Counting the levels of an algebraically screened charge

In the continuum in three dimensions, H = −½∇² + V(r) in atomic units, with V(r) = −1/(r(1 + 0.002r)³). For E = −0.002, −0.006 and −0.02, limit the number N(ℓ) of levels below E with angular momentum ℓ, and the total Σ(2ℓ + 1)N(ℓ).

Limits and their constants are rounded outwards to the digits shown (lower ones down, upper ones up), before being turned into whole counts. The tables' limits and the percentages come from the printed numbers.

In t = ln r, N(ℓ) counts the levels of −d²/dt² − q below −λ², where λ = ℓ + ½ and q = r²(E − V)/0.5. At E = −0.002, q = 2r/(1 + 0.002r)³ − 0.004r², which peaks at r ≈ 86 and vanishes at 190. As q ≤ 77.27 ≤ 9.5², only ℓ ≤ 8 can count (Hardy). Each nodal interval needs its own share of ∫q₊^p dt, where q₊ = max(q, 0) (Bargmann for p = 1, otherwise Glaser–Martin–Grosse–Thirring):
∫q₊ dt ≈ 165.25, times 1/2, gives N ≤ 82.63/λ
∫q₊² dt ≈ 8623.3, times 3/16, gives N ≤ 1617/λ³
∫q₊⁴ dt ≈ 3.5604×10⁷, times 945/8192, gives N ≤ 4108000/λ⁷
∫√q₊ dt ≈ 29.050, times 2/π, gives N ≤ 18.50, as V is monotonic (Calogero–Cohn)
Solvable wells in t, with y ∝ r^b, give both limits. Morse's c + A(2y − y²) has ⌈(√A − √(λ² − c))/|b| − ½⌉ levels. Pöschl and Teller's c + Ay/(1 + y)² has ⌈(√(A + b²/4) − 2√(λ² − c))/b − ½⌉ levels. A negative count means none. Interval arithmetic proves:
(a) Aimed at ℓ = 0, y = r/86 allows q ≥ 77(2y − y²), so N ≥ ⌈8.274 − λ⌉.
(b) Aimed at ℓ = 6, y = (r/76)^(5/2) allows q ≤ 29.73 + 212y/(1 + y)², so N ≤ ⌈5.346 − 4√(λ² − 29.73)/5⌉ for λ² > 29.73.
(c) Aimed at ℓ = 0, y = (r/80)^(3/4) allows q ≤ 79(2y − y²), so N ≤ ⌈11.351 − 4λ/3⌉.
The table has the three integral limits that depend on λ, which are to be rounded down, and the lettered ones, which are to be rounded up. Then come the range that all the limits prove, Calogero and Cohn's included, and the true N from a validated node count.
ℓ | p=1 | p=2 | p=4 | (a) | (b) | (c) | proved | N
0 | 165.3 | 13000 | 526000000 | 7.77 | none | 10.69 | 8–11 | 9
1 | 55.1 | 480 | 241000 | 6.77 | none | 9.36 | 7–10 | 8
2 | 33.1 | 104 | 6740 | 5.77 | none | 8.02 | 6–9 | 7
3 | 23.7 | 37.8 | 639 | 4.77 | none | 6.69 | 5–7 | 6
4 | 18.4 | 17.8 | 110 | 3.77 | none | 5.36 | 4–6 | 5
5 | 15.1 | 9.72 | 26.99 | 2.77 | 4.77 | 4.02 | 3–5 | 4
6 | 12.8 | 5.89 | 8.38 | 1.77 | 2.52 | 2.69 | 2–3 | 2
7 | 11.1 | 3.84 | 3.08 | 0.77 | 1.23 | 1.36 | 1–2 | 1
8 | 9.73 | 2.64 | 1.29 | −0.23 | 0.13 | 0.02 | 0–1 | 0
The total, 240, is bracketed by 8 + 21 + 30 + 35 + 36 + 33 + 26 + 15 = 204 and 11 + 30 + 45 + 49 + 54 + 55 + 39 + 30 + 17 = 330. For ℓ ≤ 8, Bargmann alone allows 1457, and all the integrals 667. Numerically, as λ rises from ½, N drops at λ ≈ 0.744, 1.730, 2.705, 3.668, 4.622, 5.565, 6.499, 7.422 and 8.337. These have Σλ ≈ 41.292 and Σλ³ ≈ 1608.6, which are 50% and 99% of their Lieb–Thirring limits, 82.63 and 1617.

At E = −0.006, q = 2r/(1 + 0.002r)³ − 0.012r², which peaks at r ≈ 47 and vanishes at 97.6. As q ≤ 45.29 ≤ 7.5², only ℓ ≤ 6 can count. The integrals are about 92.829, 2816.1, 3972700 and 21.537, so N ≤ 46.42/λ, 528.1/λ³, 458300/λ⁷ and 13.72.
(a) Aimed at ℓ = 0, y = r/47 allows q ≥ 45(2y − y²), so N ≥ ⌈6.208 − λ⌉.
(b) Aimed at ℓ = 4, y = (r/40)^(5/2) allows q ≤ 14.36 + 144y/(1 + y)², so N ≤ ⌈4.326 − 4√(λ² − 14.36)/5⌉ for λ² > 14.36.
(c) Aimed at ℓ = 0, y = (r/44)^(3/4) allows q ≤ 46(2y − y²), so N ≤ ⌈8.544 − 4λ/3⌉.
ℓ | p=1 | p=2 | p=4 | (a) | (b) | (c) | proved | N
0 | 92.9 | 4230 | 58700000 | 5.70 | none | 7.88 | 6–8 | 6
1 | 30.95 | 157 | 26900 | 4.70 | none | 6.55 | 5–7 | 5
2 | 18.6 | 33.8 | 751 | 3.70 | none | 5.22 | 4–6 | 4
3 | 13.3 | 12.4 | 71.3 | 2.70 | none | 3.88 | 3–4 | 3
4 | 10.4 | 5.80 | 12.3 | 1.70 | 2.39 | 2.55 | 2–3 | 2
5 | 8.44 | 3.18 | 3.02 | 0.70 | 1.14 | 1.22 | 1–2 | 1
6 | 7.15 | 1.93 | 0.94 | −0.30 | 0.11 | −0.12 | 0 | 0
The total, 91, is bracketed by 6 + 15 + 20 + 21 + 18 + 11 = 91 and 8 + 21 + 30 + 28 + 27 + 22 = 136.

At E = −0.02, q = 2r/(1 + 0.002r)³ − 0.04r², which peaks at r ≈ 20 and vanishes at 39.7. As q ≤ 19.57 ≤ 4.5², only ℓ ≤ 3 can count. The integrals are about 39.332, 513.52, 134860 and 13.950, so N ≤ 19.67/λ, 96.29/λ³, 15560/λ⁷ and 8.89.
(a) Aimed at ℓ = 2, y = r/20 allows q ≥ −0.63 + 20(2y − y²), so N ≥ ⌈3.972 − √(λ² + 0.63)⌉.
(b) Aimed at ℓ = 0, y = r/18 allows q ≥ 18(2y − y²), so N ≥ ⌈3.742 − λ⌉.
(c) Aimed at ℓ = 2, y = r/23 allows q ≤ 0.64 + 21(2y − y²), so N ≤ ⌈4.083 − √(λ² − 0.64)⌉ for λ² > 0.64.
(d) Aimed at ℓ = 0, y = r/25 allows q ≤ 25(2y − y²), so N ≤ ⌈4.500 − λ⌉.
ℓ | p=1 | p=2 | p=4 | (a) | (b) | (c) | (d) | proved | N
0 | 39.4 | 771 | 2000000 | 3.03 | 3.24 | none | 4.00 | 4 | 4
1 | 13.2 | 28.6 | 911 | 2.27 | 2.24 | 2.82 | 3.00 | 3 | 3
2 | 7.87 | 6.17 | 25.5 | 1.34 | 1.24 | 1.72 | 2.00 | 2 | 2
3 | 5.62 | 2.25 | 2.42 | 0.38 | 0.24 | 0.68 | 1.00 | 1 | 1
The total is exactly 4 + 9 + 10 + 7 = 30.